NH₃⁹⁺ as an irregular planar cluster: a lower bound from the local energy, built term by term

An electron moves around these fixed nuclei, with positions (x, y, z) in bohr:
  1: charge 7 at (0, 0, 0)
  2: charge 1 at (0.19, 0.08, 0)
  3: charge 1 at (0.01, 0.2, 0)
  4: charge 1 at (−0.17, 0.08, 0)
E is the ground-state energy. In atomic units, without the constant repulsion between the nuclei, H = −∇²/2 + V, where V is the sum over the nuclei of −(charge)/(distance from the nucleus). Write Δ for ∇².
A variational calculation with many Gaussians gives E ≈ −37.967 (computed). The task is to prove a lower bound without a basis set.

Terms that are alike share a coefficient, and are written as sums:
  Σ is over all the nuclei
  Σ_A is over nucleus 1
  Σ_B is over nucleus 2
  Σ_C is over nucleus 3
  Σ_D is over nucleus 4
  Σ_K is over the pair (1, 2), 0.21 apart
  Σ_L is over the pair (1, 3), 0.20 apart
  Σ_M is over the pair (1, 4), 0.19 apart
  Σ_N is over the pair (2, 3), 0.22 apart
  Σ_O is over the pair (3, 4), 0.22 apart
  Σ_T is over the triple (1, 2, 3)
  Σ_U is over the triple (1, 3, 4)
Inside a sum, a, b and d are the electron's distances from the first, second and third nucleus. So |∇a| = 1 and Δa = 2/a, and c = ∇a·∇b is the cosine of the angle between the directions to the two nuclei. Also r² = x² + y² + z².

The local energy of φ = exp(−S) is
  W = Hφ/φ = V + ΔS/2 − |∇S|²/2.
For any state ψ, integration by parts gives ⟨ψ|H − W|ψ⟩ = ∫|∇ψ − ψ∇φ/φ|²/2 ≥ 0, so E ≥ inf W (Barta's inequality). Here S must be finite inside the region. It may have cusps, but no kink across a surface, which would add a delta function to W. W is concave in the coefficients of S, so optimizing them is a convex problem with one constraint for each configuration, and only a few constraints are active. Adding a multiple of f to S changes W at the rate Δf/2 − ∇S·∇f. It can raise the best bound by at most its coefficient times the sum of these rates, weighted by the active constraints' Lagrange multipliers. Limits are for ε → 0⁺. Where W diverges, the constraint is that its leading coefficient is not negative, and the rates are those of that coefficient. The rates use the printed coefficients. Multipliers and optimized values are only computed. The multipliers add up to 1, apart from those where W diverges, and negligible ones are left out. “Proved” means that W ≥ the bound was verified for all configurations by interval arithmetic on boxes, with 1/r as a coordinate far away, and with each pole bounded through its coefficient. Proved bounds are rounded down, and the gaps and their percentages come from the bounds and E as printed.

Start with S = α Σ_A(a) + β Σ_B(a) + γ Σ_C(a) + δ Σ_D(a), a product of orbitals on all the nuclei. W's poles at the nuclei must not be negative, so α ≥ 7, β ≥ 1, γ ≥ 1 and δ ≥ 1. But far away all the ∇a are parallel, so |∇S|² tends to at least 100, and the best bound is only −50. S needs each cusp only near its own nucleus.

Each new term comes from a scan of simple ones, with additive constants sized from the variational calculation. Every candidate in turn is added, with all the coefficients roughly optimized, and one is picked by how close its bound comes to the computed E, with a penalty for a long formula. The other candidates shown are sampled afterwards, favouring those that gain, but leaving out any that beat it or nearly tie. Pairs of the candidates shown are tried too, though some may be skipped. A pair is kept only if it looks clearly better than those tried that include the term picked and have no tiny coefficient. The search also tries dropping a term that it added earlier, or changing any additive constant in it. These tries are reported only when they are adopted.

Round 1. About 360 candidates are tried for a term ηf, including these:
  f = Σ_B(ln(0.2 + a)), Δf = Σ_B(2/(a(0.2 + a)) − 1/(0.2 + a)²).
  f = ln(Σ(exp(−4a))), for which, with m for the sum, ∇m = Σ((−4 exp(−4a))∇a), Δm = Σ((16 − 8/a) exp(−4a)) and Δf = Δm/m − |∇m|²/m².
  f = ln(Σ_A(exp(−4a)) + 0.7 Σ_B(exp(−4a)) + Σ_C(exp(−4a)) + Σ_D(exp(−4a))).
  f = Σ_M(ln(a + b)), Δf = Σ_M(2/(a(a + b)) + 2/(b(a + b)) − 2(1 + c)/(a + b)²).
  f = ln(Σ_A(exp(−4a)) + 0.5 Σ_B(exp(−4a)) + Σ_C(exp(−4a)) + Σ_D(exp(−4a))).
  f = Σ_N(1/(a + b)), Δf = Σ_N(−2/(a(a + b)²) − 2/(b(a + b)²) + 4(1 + c)/(a + b)³).
  f = ln(10 Σ_A(exp(−6a)) + Σ_B(exp(−6a)) + Σ_C(exp(−6a)) + Σ_D(exp(−6a))).
With all the coefficients optimized again:
  f | best η | bound
  Σ_B(ln(0.2 + a)) | 0.062 | −48.2
  ln(Σ(exp(−4a))) | −0.71 | −39.6
  ln(Σ_A(exp(−4a)) + 0.7 Σ_B(exp(−4a)) + Σ_C(exp(−4a)) + Σ_D(exp(−4a))) | −0.72 | −39.5
  Σ_M(ln(a + b)) | 0.10 | −47.3
  ln(Σ_A(exp(−4a)) + 0.5 Σ_B(exp(−4a)) + Σ_C(exp(−4a)) + Σ_D(exp(−4a))) | −0.77 | −39.5
  Σ_N(1/(a + b)) | −0.010 | −47.7
  ln(10 Σ_A(exp(−6a)) + Σ_B(exp(−6a)) + Σ_C(exp(−6a)) + Σ_D(exp(−6a))) | −0.67 | −38.8
Keep ln(10 Σ_A(exp(−6a)) + Σ_B(exp(−6a)) + Σ_C(exp(−6a)) + Σ_D(exp(−6a))), so that S = α Σ_A(a) + β Σ_B(a) + γ Σ_C(a) + δ Σ_D(a) + η ln(10 Σ_A(exp(−6a)) + Σ_B(exp(−6a)) + Σ_C(exp(−6a)) + Σ_D(exp(−6a))).
With η = −0.67, δ = 0.26, γ = 0.3, β = 0.23 and α = 3.45, E ≥ −38.82 is proved, which leaves a gap of 0.85 to the computed E.
At the optimum, the active constraints are:
  (1) (−0.001, −0.093, 0), 0.093 from nucleus 1: multiplier 0.44
  (2) (0.1, 0.13, 0.1), 0.14 from nucleus 2: multiplier 0.28
  (3) (−0.1, 0.14, 0.09), 0.13 from nucleus 4: multiplier 0.28

Round 2. About 330 candidates are tried for a term ζf, including these:
  f = 1/Σ(1/(0.1 + a)), for which, with m for the sum, ∇m = Σ((−1/(0.1 + a)²)∇a), Δm = Σ(2/(0.1 + a)³ − 2/(a(0.1 + a)²)) and Δf = 2|∇m|²/m³ − Δm/m².
  f = Σ_K(1/(a² + b²)), Δf = Σ_K(−12/(a² + b²)² + 8a²/(a² + b²)³ + 8b²/(a² + b²)³ + 16abc/(a² + b²)³).
  f = Σ_L(a/(0.5 + b)), Δf = Σ_L(2/(a(0.5 + b)) − 2a/(b(0.5 + b)²) − 2c/(0.5 + b)² + 2a/(0.5 + b)³).
  f = Σ_L(ab/(0.5 + a + b)), Δf = Σ_L(2a/(b(0.5 + a + b)) + 2b/(a(0.5 + a + b)) + 2c/(0.5 + a + b) − 2a(2 + c)/(0.5 + a + b)² − 2b(2 + c)/(0.5 + a + b)² + 4ab(1 + c)/(0.5 + a + b)³).
  f = Σ_T(abd/(a + b + d)³).
  f = Σ_M((a − b)³), Δf = Σ_M(−6a²/b + 30a + 6b²/a − 30b − 12ac + 12bc).
  f = Σ_A(1/(0.03 + a²)), Δf = Σ_A(8a²/(0.03 + a²)³ − 6/(0.03 + a²)²).
With all the coefficients optimized again:
  f | rates at (1), (2), (3) | weighted sum | best ζ | bound
  1/Σ(1/(0.1 + a)) | −0.20, −0.076, −0.061 | −0.13 | −0.86 | −38.74
  Σ_K(1/(a² + b²)) | 720, 750, 400 | 640 | 0.000070 | −38.76
  Σ_L(a/(0.5 + b)) | 2.7, −4.8, −4.9 | −1.5 | −0.33 | −38.32
  Σ_L(ab/(0.5 + a + b)) | 0.79, 0.25, 0.22 | 0.48 | 0.83 | −38.43
  Σ_T(abd/(a + b + d)³) | −0.26, −0.94, −0.23 | −0.44 | −0.22 | −38.73
  Σ_M((a − b)³) | 0.0234, −0.126, 0.155 | 0.018 | no gain (meaning under about 1% of what is left to gain)
  Σ_A(1/(0.03 + a²)) | −410, 440, 450 | 69 | 0.0017 | −38.73
Keep Σ_L(a/(0.5 + b)), so that S = α Σ_A(a) + β Σ_B(a) + γ Σ_C(a) + δ Σ_D(a) + η ln(10 Σ_A(exp(−6a)) + Σ_B(exp(−6a)) + Σ_C(exp(−6a)) + Σ_D(exp(−6a))) + ζ Σ_L(a/(0.5 + b)).
With ζ = −0.33, η = −0.6, δ = 0.33, γ = 0.204, β = 0.296 and α = 4.193, E ≥ −38.33 is proved, which leaves a gap of 0.36.
At the optimum, the active constraints are:
  (1) (−0.219, −0.035, 0), 0.13 from nucleus 4: multiplier 0.31
  (2) (0.2, −0.06, 0), 0.14 from nucleus 2: multiplier 0.26
  (3) (0.004, −0.073, 0), 0.073 from nucleus 1: multiplier 0.22
  (4) (0.011, 0.106, 0.031), 0.099 from nucleus 3: multiplier 0.21

Round 3. About 320 candidates are tried for a term κf, including these:
  f = ln(Σ_A(exp(−15a)) + 2 Σ_B(exp(−15a)) + Σ_C(exp(−15a)) + Σ_D(exp(−15a))).
  f = ln(Σ(1/(0.2 + a²))), for which, with m for the sum, ∇m = Σ((−2a/(0.2 + a²)²)∇a), Δm = Σ(8a²/(0.2 + a²)³ − 6/(0.2 + a²)²) and Δf = Δm/m − |∇m|²/m².
  f = Σ_T(ln(a + b + d)).
  f = Σ_U(1/(a + b + d)).
With all the coefficients optimized again:
  f | rates at (1), (2), (3), (4) | weighted sum | best κ | bound
  ln(Σ_A(exp(−15a)) + 2 Σ_B(exp(−15a)) + Σ_C(exp(−15a)) + Σ_D(exp(−15a))) | −5.1, −14, −46, −13 | −18 | −0.0039 | −38.27
  ln(Σ(1/(0.2 + a²))) | 2.77, 2.24, −0.773, −10.5 | −0.93 | −0.13 | −38.23
  Σ_T(ln(a + b + d)) | −17, −13, −9.3, 53 | 0.43 | no gain
  Σ_U(1/(a + b + d)) | 33.8, 24.3, 38.9, −107 | 2.9 | no gain
Keep ln(Σ(1/(0.2 + a²))), so that S = α Σ_A(a) + β Σ_B(a) + γ Σ_C(a) + δ Σ_D(a) + η ln(10 Σ_A(exp(−6a)) + Σ_B(exp(−6a)) + Σ_C(exp(−6a)) + Σ_D(exp(−6a))) + ζ Σ_L(a/(0.5 + b)) + κ ln(Σ(1/(0.2 + a²))).
With κ = −0.13, ζ = −0.25, η = −0.63, δ = 0.243, γ = 0.175, β = 0.212 and α = 3.902, E ≥ −38.24 is proved, which leaves a gap of 0.27.
At the optimum, the active constraints are:
  (1) (−0.18, −0.03, 0), 0.11 from nucleus 4: multiplier 0.25
  (2) (0.05, 0.15, 0.34), 0.35 from nucleus 3: multiplier 0.19
  (3) (0.002, −0.058, 0), 0.058 from nucleus 1: multiplier 0.18
  (4) (0.18, −0.06, 0), 0.14 from nucleus 2: multiplier 0.15
  (5) (0.021, 0.114, 0), 0.087 from nucleus 3: multiplier 0.14
  (6) (0.1, 0.11, 0.07), 0.12 from nucleus 2: multiplier 0.09

Round 4. About 310 candidates are tried for a term νf, including these:
  f = Σ_C(1/(0.01 + a²)), Δf = Σ_C(8a²/(0.01 + a²)³ − 6/(0.01 + a²)²).
  f = Σ_M(a/(a + b)), Δf = Σ_M(2/(a(a + b)) − 2(2 + c)/(a + b)² − 2a/(b(a + b)²) + 4a(1 + c)/(a + b)³).
  f = Σ_O((a − b)³), Δf = Σ_O(−6a²/b + 30a + 6b²/a − 30b − 12ac + 12bc).
  f = Σ_L((a − b)⁴), Δf = Σ_L(8(a − b)³/a − 8(a − b)³/b + 24(1 − c)(a − b)²).
  f = x²/(0.1 + r²), Δf = 2/(0.1 + r²) − 14x²/(0.1 + r²)² + 8r²x²/(0.1 + r²)³.
With all the coefficients optimized again:
  f | rates at (1), (2), (3), (4), (5), (6) | weighted sum | best ν | bound
  Σ_C(1/(0.01 + a²)) | 450, 340, 770, 420, −7400, 250 | −630 | −0.000015 | −38.225
  Σ_M(a/(a + b)) | −12, −0.82, 15, −1.9, −1.9, −1.9 | −1.2 | no gain
  Σ_O((a − b)³) | −0.78, −0.051, 0.076, −0.050, −0.18, 0.099 | −0.21 | no gain
  Σ_L((a − b)⁴) | 0.033, 0.0014, −0.43, 0.031, 0.019, 0.0035 | −0.061 | −1.6 | −38.171
  x²/(0.1 + r²) | −18, 3.8, 9.7, −16, 8.2, −1.3 | −3.4 | −0.0025 | −38.225
Keep Σ_L((a − b)⁴), so that S = α Σ_A(a) + β Σ_B(a) + γ Σ_C(a) + δ Σ_D(a) + η ln(10 Σ_A(exp(−6a)) + Σ_B(exp(−6a)) + Σ_C(exp(−6a)) + Σ_D(exp(−6a))) + ζ Σ_L(a/(0.5 + b)) + κ ln(Σ(1/(0.2 + a²))) + ν Σ_L((a − b)⁴).
With ν = −1.5, κ = −0.16, ζ = −0.2, η = −0.61, δ = 0.257, γ = 0.176, β = 0.225 and α = 3.887, E ≥ −38.18 is proved, which leaves a gap of 0.21.

So far, S = 3.887 Σ_A(a) + 0.225 Σ_B(a) + 0.176 Σ_C(a) + 0.257 Σ_D(a) − 0.61 ln(10 Σ_A(exp(−6a)) + Σ_B(exp(−6a)) + Σ_C(exp(−6a)) + Σ_D(exp(−6a))) − 0.2 Σ_L(a/(0.5 + b)) − 0.16 ln(Σ(1/(0.2 + a²))) − 1.5 Σ_L((a − b)⁴)
gives E ≥ −38.18. The gap is 0.56% of the binding energy, −E.

The search went further. Those steps are left out, as each gained little or was not proved, but they did lead to a better bound. The best one proved is E ≥ −38.13, which leaves a gap of 0.16, and comes from
  S = 4.337 Σ_A(a) + 0.218 Σ_B(a) + 0.176 Σ_C(a) + 0.229 Σ_D(a) − 0.54 ln(10 Σ_A(exp(−6a)) + Σ_B(exp(−6a)) + Σ_C(exp(−6a)) + Σ_D(exp(−6a))) − 0.3 Σ_L(a/(0.5 + b)) − 0.12 ln(Σ(1/(0.2 + a²))) − Σ_L((a − b)⁴) − 0.02 ln(Σ(exp(−6a))) + 0.007 Σ_M(ln(0.03 + ab)).